Ground state of 26 particles with the Yukawa repulsion exp(−2r)/r on a cone

26 identical classical particles lie on the cone z = ρ, ρ ≤ 1 (ρ is the distance from the z axis). Each of the 325 pairs adds v = exp(−2r)/r, with r the straight-line distance. Enclose the lowest energy E₀ over all configurations.

Bounds are rounded outwards (lower ones down, upper ones up). Gaps come from the printed bounds.

The tangent in r² at r = 1.44 gives v ≥ 0.1146 − 0.036471r² (rounded outwards). All points lie in a ball of squared radius 1, so Σ_pairs r² ≤ 676, and E₀ ≥ 12.5. A regular 26-gon at ρ = 1 has the distances 0.241, 0.479, 0.709, 0.929, 1.136, 1.326, 1.497, 1.646, 1.771, 1.87, 1.942, 1.985, 2. Unrounded, they give v = 2.56, 0.802, 0.341, 0.168, 0.0907, 0.0531, 0.0335, 0.0226, 0.0164, 0.0127, 0.0106, 0.00950, 0.00916, so E₀ ≤ 107.3.

The best of 600 numerical descents (point group Cs), with its particles grouped by place on the meridian, and with distances and energies from the unrounded positions:
particles | ρ | z | azimuths φ (°) | nearest r | Σv within
1 | 0 | 0 | – | 0.42 | 0
2 | 0.297 | 0.297 | 2 178 | 0.42 | 0.5134
7 | 0.57 to 0.65 | 0.57 to 0.65 | 40 90 140 194 245 295 346 | 0.5 to 0.51 | 6.0585
16 | 1 | 1 | 0 22 45 68 90 112 134 157 180 203 225 248 270 292 314 337 | 0.38 to 0.39 | 26.3480
Pairs between rows add 2.0537 (1 with 2), 1.4253 (1 with 3), 0.6687 (1 with 4), 5.3265 (2 with 3), 2.3970 (2 with 4), 18.4695 (3 with 4). The total, verified and rounded up, gives E₀ ≤ 63.261.

Let K(x, x′) = Σ_m K_m(s, s′) cos m(φ − φ′), s being the place on the meridian. If each K_m is a positive semidefinite form in a few functions of s, then Σ_ij K, with i = j included, is a sum of squares. Subtracting it and sharing the one-body terms among the pairs gives E₀ ≥ 325 min [v − 2K(x, x′) + W(x) + W(x′)] with W = −K(x, x)/25. With functions adapted to the trial configuration above, a semidefinite program picks K at sampled positions, and the minimum is then bounded rigorously on small cells that cover all positions. Its dual, the relaxed optimum, is a pair distribution that no configuration need have. The table gives its (uncertified) particle count and mean z in zones cut midway between the rows above. Gaps are relative to 26a|v′(a)| = 54.4, with a = 0.390 the median nearest distance.
functions for m = 0, 1, … | relaxed optimum | lower bound | gap | seconds
4 2 2 1 1 | 1.96 at ≈0, 0.12 at 0.38, 3.62 at 0.52, 20.3 at 1 | 43.9 | 36% | 7.4
5 3 3 2 2 1 1 | 1.33 at 0.01, 0.4 at 0.31, 5.29 at 0.52, 18.98 at 1 | 54.81 | 16% | 6.9
7 5 4 4 3 3 2 2 1 1 1 | 1.07 at ≈0, 2.31 at 0.33, 5.95 at 0.61, 16.67 at 1 | 61.97 | 2.4% | 8.1
10 8 7 6 6 5 4 4 3 3 2 2 1 1 1 1 | 1 at ≈0, 2.57 at 0.32, 6.65 at 0.63, 15.78 at 1 | 63.151 | 0.20% | 20
13 10 10 9 8 7 7 6 6 5 5 4 4 3 3 2 2 1 1 1 1 | 1 at ≈0, 2.57 at 0.32, 6.66 at 0.63, 15.77 at 1 | 63.167 | 0.17% | 34

A harmonic costs nothing on a thin ring where its own sum vanishes. On the trial's largest row, the unrounded angles give Σ_ij cos m(φ − φ′) = 3×10⁻⁵, 0.02, 2×10⁻⁵, 0.0001, 0.005, 6×10⁻⁶, 0.01, 6×10⁻⁸, 0.01, 2×10⁻⁵, 0.02, 8×10⁻⁵, 3×10⁻⁵, 0.74 for m = 1 to 14. Of the best kernel's gap of 0.094 (with shares from unrounded values), 38% is the trial's Σ_ij K, led by m = 0 (13%), m = 7 (7%), m = 4 (6%) and m = 5 (5%). Passing from sampled positions to whole cells loses 41%, and the rest is pairs above the minimum.

The number n of particles with z < 0.4375 is 3 in the trial and 3.57 in the best kernel's relaxed optimum. Once n is fixed, pairs with two, one or no particles there can have separate minima. For n = 3 a new kernel gives 3 × 0.129749 + 69 × 0.194143 + 253 × 0.195388 ≥ 63.218. One more kernel is made for n = 0 to 2 together and one for n = 4 to 26 together (92 s in all), and each n takes the best bound from any kernel, the earlier ones included:
n | E, at least
0 | 63.703
1 | 63.614
2 | 63.424
3 | 63.218
4 | 63.188
5 | 63.343
6 to 26 | 63.496
Bounds above 63.261 rule out all but n = 3 and 4 for a ground state. In all, 63.188 ≤ E₀ ≤ 63.261, a gap of 0.13% against the tangent's 93%.